Bounds on BHeH⁶⁺ (line with spacings R and 2R, R = 1 bohr) carried over from other molecules

Two electrons move in the continuum around fixed nuclei: B, He and H lie on a line in that order, with spacings R and 2R, where R = 1. In atomic units Ĥ = h₁ + h₂ + 1/r₁₂, with h = −∇²/2 − 5/r_B − 2/r_He − 1/r_H. Energies omit the nuclear repulsion, 10/1 + 2/2 + 5/3 ≈ 12.667. The point group is C∞v, of whose rotations about the z axis only multiples of 45° are used to sort the states. How well do certified results for other charges and sizes bound the energy E of its lowest singlet and triplet, with no new integral?

Bounds are rounded outwards (lower ones down, upper ones up), with L/κ and its weighted sum rounded down and the cost of missing charge up. Percentages come from the printed numbers.

Let another molecule have the certified lower bound L, and fit on some of these centres when enlarged κ times. Scaling gives κT − ΣZ/r + 1/r₁₂ ≥ L/κ with its charges Z, where T is the kinetic energy. From a library of solved molecules of comparable charge and size, a linear program picks some, with weights w that use no more repulsion than Ĥ has (Σw ≤ 1), and leave a share t = 1 − Σwκ ≥ 0 of T. If charges totalling z are missing once w is rounded down, they and tT are bounded like a hydrogenic atom, which costs z²/t for singlets and 5z²/(8t) for triplets. Then E is at least Σ wL/κ less that cost. Each row names a molecule, its charges and the centres that it is put on, and κ is the first two centres' distance here over that in the molecule (rounded up if irrational).

singlets of diatomics | L | κ | Z at B | Z at He | Z at H | L/κ | w
BeLi⁵⁺ (4, 3) on B, He | −18.705 | 1/1.25 = 0.8 | 4 | 3 | 0 | −23.382 | 5/12
BLi⁶⁺ (5, 3) on B, He | −28.180 | 1/1 = 1 | 5 | 3 | 0 | −28.180 | 1/12
BLi⁶⁺ (5, 3) on B, H | −24.434 | 3/2.5 = 1.2 | 5 | 0 | 3 | −20.362 | 7/24
NH⁶⁺ (7, 1) on B, H | −45.582 | 3/2.5 = 1.2 | 7 | 0 | 1 | −37.985 | 0.125
NC¹¹⁺ (7, 6) on B, He | −56.939 | 1/1 = 1 | 7 | 6 | 0 | −56.939 | 1/12
weighted sum |  | 1 | 5 | 2 | 1 | −27.5228 | 1

No charge is missing, so E ≥ −27.5228.

singlets of up to three centres | L | κ | Z at B | Z at He | Z at H | L/κ | w
BeH₂⁴⁺ (4, 1, 1) on B, He, H | −15.805 | 1/1.25 = 0.8 | 4 | 1 | 1 | −19.757 | 3/19
CHeH⁷⁺ (6, 1, 2) on B, He, H | −36.591 | 1/0.8 = 1.25 | 6 | 1 | 2 | −29.273 | 8/19
BeLi⁵⁺ (4, 3) on B, He | −18.705 | 1/1.25 = 0.8 | 4 | 3 | 0 | −23.382 | 7/19
NC¹¹⁺ (7, 6) on B, He | −56.939 | 1/1 = 1 | 7 | 6 | 0 | −56.939 | 1/19
weighted sum |  | 1 | 5 | 2 | 1 | −27.0563 | 1

No charge is missing, so E ≥ −27.0563. From above, the library's best singlet trial function for this shape, that of BeH₂⁴⁺ (4, 1, 1) on B, He, H, with κ = 0.8, has T ≤ 13.616, 1/r₁₂ ≤ 2.185 and Σ1/r ≥ 7.359 at B, 1.631 at He and 0.536 at H, so E ≤ 13.616/0.8² + (2.185 − 5·7.359 − 2·1.631 − 0.536)/0.8 ≤ −26.735.

triplets of diatomics | L | κ | Z at B | Z at He | Z at H | L/κ | w
BeLi⁵⁺ (4, 3) on B, He | −17.246 | 1/1.25 = 0.8 | 4 | 3 | 0 | −21.558 | 1/9
BHe⁵⁺ (5, 2) on B, He | −19.284 | 1/1.25 = 0.8 | 5 | 2 | 0 | −24.105 | 1/9
BLi⁶⁺ (5, 3) on B, He | −23.838 | 1/1 = 1 | 5 | 3 | 0 | −23.838 | 1/3
BLi⁶⁺ (5, 3) on B, H | −19.815 | 3/2.5 = 1.2 | 5 | 0 | 3 | −16.513 | 1/3
CBe⁸⁺ (6, 4) on B, He | −33.279 | 1/1.25 = 0.8 | 6 | 4 | 0 | −41.599 | 1/9
weighted sum |  | 1 | 5 | 2 | 1 | −23.1462 | 1

No charge is missing, so E ≥ −23.1462.

triplets of up to three centres | L | κ | Z at B | Z at He | Z at H | L/κ | w
BeHe₂⁶⁺ (4, 2, 2) on B, He, H | −16.109 | 1/1 = 1 | 4 | 2 | 2 | −16.109 | 0.346
CH₂⁶⁺ (6, 1, 1) on B, He, H | −24.598 | 1/1 = 1 | 6 | 1 | 1 | −24.598 | 0.04
CHeH⁷⁺ (6, 2, 1) on B, He, H | −28.817 | 1/0.8 = 1.25 | 6 | 2 | 1 | −23.054 | 0.266
BHe⁵⁺ (5, 2) on B, He | −19.284 | 1/1.25 = 0.8 | 5 | 2 | 0 | −24.105 | 0.333
OB¹¹⁺ (8, 5) on B, He | −56.676 | 1/1 = 1 | 8 | 5 | 0 | −56.676 | 0.013
weighted sum |  | 0.9979 | 4.989 | 1.995 | 0.998 | −21.4538 | 0.998

With z = 0.011 + 0.005 + 0.002 and t = 0.0021, E ≥ −21.4538 − 0.0965 = −21.5503. From above, the library's best triplet trial function for this shape, that of CHeH⁷⁺ (6, 2, 1) on B, He, H, with κ = 1.25, has T ≤ 23.402, 1/r₁₂ ≤ 1.270 and Σ1/r ≥ 7.460 at B, 3.860 at He and 1.002 at H, so E ≤ 23.402/1.25² + (1.270 − 5·7.460 − 2·3.860 − 1.002)/1.25 ≤ −20.824.

Solving this system directly shows the losses. In brackets is each bound's distance from the direct upper bound, relative to the ionization energy (the ion's ground energy, from a separate trial function, less this level's upper bound: −14.854 + 26.755 = 11.901 for ¹Σ⁺, −14.854 + 20.902 = 6.048 for ³Σ⁺):

spin | direct enclosure | direct, without electron repulsion | carried lower bounds | carried upper bound
singlet | [−26.7558351, −26.7558039] | −29.726 (25%) | −27.5228 (6.4%), −27.0563 (2.5%) | −26.735 (0.17%)
triplet | [−20.902305, −20.902175] | −21.974 (18%) | −23.1462 (37%), −21.5503 (11%) | −20.824 (1.3%)

The carried bounds alone put the triplet at least 5.1847 above the singlet.